Counting the levels of a harmonic trap with a Gaussian dimple

In the continuum in three dimensions, H = −½∇² + V(r) (ħ = 1, unit mass), with V(r) = r²/2 − 20e^(−2r²). For E = 9, 7 and 4.5, limit the number N(ℓ) of levels below E with angular momentum ℓ, and the total Σ(2ℓ + 1)N(ℓ).

Limits and their constants are rounded outwards to the digits shown (lower ones down, upper ones up), before being turned into whole counts. The tables' limits and the percentages come from the printed numbers.

In t = ln r, N(ℓ) counts the levels of −d²/dt² − q below −λ², where λ = ℓ + ½ and q = r²(E − V)/0.5. At E = 9, q = 18r² − r⁴ + 40r²e^(−2r²), which peaks at r ≈ 3.0 and vanishes at 4.24. As q ≤ 81.01 ≤ 9.5², only ℓ ≤ 8 can count (Hardy). Each nodal interval needs its own share of ∫q₊^p dt, where q₊ = max(q, 0) (Bargmann for p = 1, otherwise Glaser–Martin–Grosse–Thirring):
∫q₊ dt ≈ 91.000, times 1/2, gives N ≤ 45.51/λ
∫q₊² dt ≈ 4594.0, times 3/16, gives N ≤ 861.4/λ³
∫q₊⁴ dt ≈ 1.9847×10⁷, times 945/8192, gives N ≤ 2290000/λ⁷
∫√q₊ dt ≈ 16.449, times 2/π, gives N ≤ 10.48, as V is monotonic (Calogero–Cohn)
Solvable wells in t, with y ∝ r^b, give both limits. Morse's c + A(2y − y²) has ⌈(√A − √(λ² − c))/|b| − ½⌉ levels. A negative count means none. Interval arithmetic proves:
(a) Aimed at ℓ = 6, y = (r/3)² allows q ≥ −1 + 82(2y − y²), so N ≥ ⌈4.027 − √(λ² + 1)/2⌉.
(b) Aimed at ℓ = 0, y = (r/2.9)² allows q ≥ 77(2y − y²), so N ≥ ⌈3.887 − λ/2⌉.
(c) Aimed at ℓ = 6, y = (r/3)² allows q ≤ 8.28 + 73(2y − y²), so N ≤ ⌈3.773 − √(λ² − 8.28)/2⌉ for λ² > 8.28.
(d) Aimed at ℓ = 0, y = (r/3)^(3/2) allows q ≤ 82(2y − y²), so N ≤ ⌈5.537 − 2λ/3⌉.
The table has the three integral limits that depend on λ, which are to be rounded down, and the lettered ones, which are to be rounded up. Then come the range that all the limits prove, Calogero and Cohn's included, and the true N from a validated node count.
ℓ | p=1 | p=2 | p=4 | (a) | (b) | (c) | (d) | proved | N
0 | 91.1 | 6900 | 294000000 | 3.46 | 3.63 | none | 5.21 | 4–6 | 5
1 | 30.4 | 256 | 135000 | 3.12 | 3.13 | none | 4.54 | 4–5 | 4
2 | 18.3 | 55.2 | 3760 | 2.68 | 2.63 | none | 3.88 | 3–4 | 4
3 | 13.1 | 20.1 | 356 | 2.20 | 2.13 | 2.78 | 3.21 | 3 | 3
4 | 10.2 | 9.46 | 61.3 | 1.72 | 1.63 | 2.05 | 2.54 | 2–3 | 2
5 | 8.28 | 5.18 | 15.1 | 1.23 | 1.13 | 1.43 | 1.88 | 2 | 2
6 | 7.01 | 3.14 | 4.68 | 0.73 | 0.63 | 0.86 | 1.21 | 1 | 1
7 | 6.07 | 2.05 | 1.72 | 0.24 | 0.13 | 0.31 | 0.54 | 1 | 1
8 | 5.36 | 1.41 | 0.72 | −0.26 | −0.37 | −0.22 | −0.12 | 0 | 0
The total, 126, is bracketed by 4 + 12 + 15 + 21 + 18 + 22 + 13 + 15 = 120 and 6 + 15 + 20 + 21 + 27 + 22 + 13 + 15 = 139. For ℓ ≤ 8, Bargmann alone allows 806, and all the integrals 350. Numerically, as λ rises from ½, N drops at λ ≈ 1.37, 2.96, 4.33, 6.03 and 8.00. These have Σλ ≈ 22.69 and Σλ³ ≈ 840.9, which are 50% and 98% of their Lieb–Thirring limits, 45.51 and 861.4.

At E = 7, q = 14r² − r⁴ + 40r²e^(−2r²), which peaks at r ≈ 2.6 and vanishes at 3.74. As q ≤ 49.01 ≤ 7.5², only ℓ ≤ 6 can count. The integrals are about 59.000, 1780.7, 2717000 and 13.502, so N ≤ 29.51/λ, 333.9/λ³, 313500/λ⁷ and 8.60.
(a) Aimed at ℓ = 0, y = (r/2.6)² allows q ≥ 47(2y − y²), so N ≥ ⌈2.927 − λ/2⌉.
(b) Aimed at ℓ = 4, y = (r/2.6)² allows q ≤ 8.51 + 41(2y − y²), so N ≤ ⌈2.702 − √(λ² − 8.51)/2⌉ for λ² > 8.51.
(c) Aimed at ℓ = 0, y = (r/2.4)^(3/2) allows q ≤ 55(2y − y²), so N ≤ ⌈4.445 − 2λ/3⌉.
ℓ | p=1 | p=2 | p=4 | (a) | (b) | (c) | proved | N
0 | 59.1 | 2680 | 40200000 | 2.67 | none | 4.12 | 3–5 | 4
1 | 19.7 | 98.94 | 18400 | 2.17 | none | 3.45 | 3–4 | 3
2 | 11.9 | 21.4 | 514 | 1.67 | none | 2.78 | 2–3 | 3
3 | 8.44 | 7.79 | 48.8 | 1.17 | 1.74 | 2.12 | 2 | 2
4 | 6.56 | 3.67 | 8.39 | 0.67 | 0.99 | 1.45 | 1 | 1
5 | 5.37 | 2.01 | 2.06 | 0.17 | 0.38 | 0.78 | 1 | 1
6 | 4.54 | 1.22 | 0.64 | −0.33 | −0.20 | 0.12 | 0 | 0
The total, 62, is bracketed by 3 + 9 + 10 + 14 + 9 + 11 = 56 and 5 + 12 + 15 + 14 + 9 + 11 = 66.

At E = 4.5, q = 9r² − r⁴ + 40r²e^(−2r²), which peaks at r ≈ 2.1 and vanishes at 3.00. As q ≤ 20.28 ≤ 5.5², only ℓ ≤ 4 can count. The integrals are about 30.250, 403.38, 101800 and 9.9230, so N ≤ 15.13/λ, 75.64/λ³, 11750/λ⁷ and 6.32.
(a) Aimed at ℓ = 0, y = (r/2.1)² allows q ≥ 20(2y − y²), so N ≥ ⌈1.736 − λ/2⌉.
(b) Aimed at ℓ = 3, y = (r/2.1)² allows q ≤ 9.52 + 11(2y − y²), so N ≤ ⌈1.159 − √(λ² − 9.52)/2⌉ for λ² > 9.52.
(c) Aimed at ℓ = 0, y = (r/1.9)^(5/4) allows q ≤ 25(2y − y²), so N ≤ ⌈3.500 − 4λ/5⌉.
ℓ | p=1 | p=2 | p=4 | (a) | (b) | (c) | proved | N
0 | 30.3 | 606 | 1510000 | 1.48 | none | 3.10 | 2–4 | 3
1 | 10.1 | 22.5 | 688 | 0.98 | none | 2.30 | 1–3 | 2
2 | 6.06 | 4.85 | 19.3 | 0.48 | none | 1.50 | 1–2 | 2
3 | 4.33 | 1.77 | 1.83 | −0.02 | 0.34 | 0.70 | 0–1 | 1
4 | 3.37 | 0.84 | 0.32 | −0.52 | −0.47 | −0.10 | 0 | 0
The total, 26, is bracketed by 2 + 3 + 5 = 10 and 4 + 9 + 10 + 7 = 30.

Where the rounded working above lands on a short decimal, the bound is taken one unit further out, to allow for the digits not shown.